Electron capture from Li²⁺ (n = 2) into S¹⁵⁺ (n = 8)

An electron in ℝ³ has H = −½Δ − 16/r_A − 3/r_B in atomic units, with A and B fixed R apart. In ξ = (r_A+r_B)/R and η = (r_B−r_A)/R, the level 9lσ of SLi¹⁸⁺ has axial angular momentum m = 0, no node in ξ and 8 nodes in η, and 10mσ has one more in η (the names are those of the united atom). How close do their energies E come for 10 ≤ R ≤ 17?

Bounds are rounded outwards (lower ones down, upper ones up). Percentages and the tables' bounds on the gap come from the printed numbers.

A's n = 8 parabolic state with n₁ = 0, n₂ = 7 has E ≈ −2 − 3/R − 63/(4R²) − 693/(8R³), and B's n = 2 state with n₂ = 1 has E ≈ −9/8 − 16/R − 16/R² − 32/(3R³). To order 1/R these uncertified curves meet at 13/(7/8) = 14.9, and with all their terms at 14.5. Their combinations have 7 + 1 = 8 or 9 nodes in η.

With E = −2p²/R², 2r_Ar_B(H−E) is the sum of X = −∂(ξ²−1)∂ + p²(ξ²−1) − 19Rξ on ξ > 1 and Y = −∂(1−η²)∂ + p²(1−η²) − 13Rη on |η| < 1. Both levels use X's lowest eigenvalue α, with Y's ninth or tenth β. Those never coincide, so 9lσ and 10mσ can't cross. As α + β grows with p and vanishes at a level, the level is above a trial energy exactly when α + β > 0 there. On Laguerre and Legendre series, X and Y are diagonal plus a sum of squares. Dropping the squares beyond a cut gives exact floors under α and β, and zeroing the coefficients beyond it gives ceilings.
At R = 14.25 and p = 15.42, 9lσ has α ≤ −248.9 and β ≤ 248.5, so α + β ≤ −0.4, and 10mσ has α ≥ −249.0 and β ≥ 249.2, so α + β ≥ 0.2. In Y, 237.8(1−η²) − 185.3η crests at η = −0.39 with the value 273.9, 25.4 above 9lσ's β ≈ 248.5, so the electron has to tunnel from B to A.

At 14.25, cuts at N Laguerre and L Legendre terms give:
N | L | 9lσ | 10mσ | apart by at least | time
2 | 17 | [−5.23, −2.34] | [−4.34, −2.10] | overlap | 10 ms
2 | 19 | [−3.97, −2.34] | [−2.98, −2.22] | overlap | 10 ms
2 | 21 | [−2.48, −2.34] | [−2.45, −2.30] | overlap | 10 ms
3 | 24 | [−2.3548, −2.3484] | [−2.3388, −2.3352] | 0.0096 | 10 ms
3 | 27 | [−2.3499, −2.3494] | [−2.3366, −2.3360] | 0.0128 | 10 ms
4 | 27 | [−2.3495, −2.3494] | [−2.3362, −2.3360] | 0.0132 | 10 ms

From 10 to 17 the two trade places. The last column has each one's probability (uncertified) of being on B's side of the crest in Y's potential.
R | 9lσ | 10mσ | gap ≤ | on B
10 | [−2.93, −2.92] | [−2.57, −2.56] | 0.37 | 0.80, 0.22
13.5 | [−2.421, −2.420] | [−2.375, −2.374] | 0.047 | 0.90, 0.10
14 | [−2.370, −2.369] | [−2.351, −2.350] | 0.020 | 0.75, 0.24
14.25 | [−2.34946, −2.34945] | [−2.33607, −2.33606] | 0.0134 | 0.38, 0.61
14.5 | [−2.336, −2.335] | [−2.317, −2.316] | 0.020 | 0.08, 0.92
15 | [−2.316, −2.315] | [−2.275, −2.274] | 0.042 | 0.01, 0.99
17 | [−2.26, −2.25] | [−2.13, −2.12] | 0.14 | <0.01, >0.99

A table says nothing between its rows, but the product RE falls as R grows, by the virial theorem. So on a stretch [x, y] the gap is at least (y × 10mσ's floor at y − x × 9lσ's ceiling at x)/y. For instance,
on [16.11, 17], (16.11×2.28 − 17×2.13)/17 ≥ 0.0306;
on [15.52, 16.11], (15.52×2.298 − 16.11×2.189)/16.11 ≥ 0.0248;
on [15.13, 15.52], (15.13×2.311 − 15.52×2.233)/15.52 ≥ 0.0199;
on [14.258, 14.302], (14.258×2.3489 − 14.302×2.3325)/14.302 ≥ 0.00917;
on [14.214, 14.258], (14.214×2.3519 − 14.258×2.3356)/14.258 ≥ 0.00904;
on [14.167, 14.214], (14.167×2.3555 − 14.214×2.3385)/14.214 ≥ 0.00921;
on [10.1, 11.73], (10.1×2.91 − 11.73×2.48)/11.73 ≥ 0.0256;
on [10, 10.1], (10×2.92 − 10.1×2.56)/10.1 ≥ 0.331.
23 stretches prove a gap of at least 0.00800, 47 stretches (1.0 s) prove 0.0125, and 96 stretches (1.9 s) prove 0.0132. So the least gap is in [0.0132, 0.0134], which fixes it to 1.5%; its top end is 1.2% of Li²⁺'s n = 2 binding energy.

The slopes of the two series differ by 13/R² + 0.5/R³ − 228/R⁴ = 0.0583 at R = 14.3. With that, Landau–Zener theory (no bound) gives even odds of capture in one passage at the radial speed π(0.0134)²/(2 ln 2 × 0.0583) = 0.0070.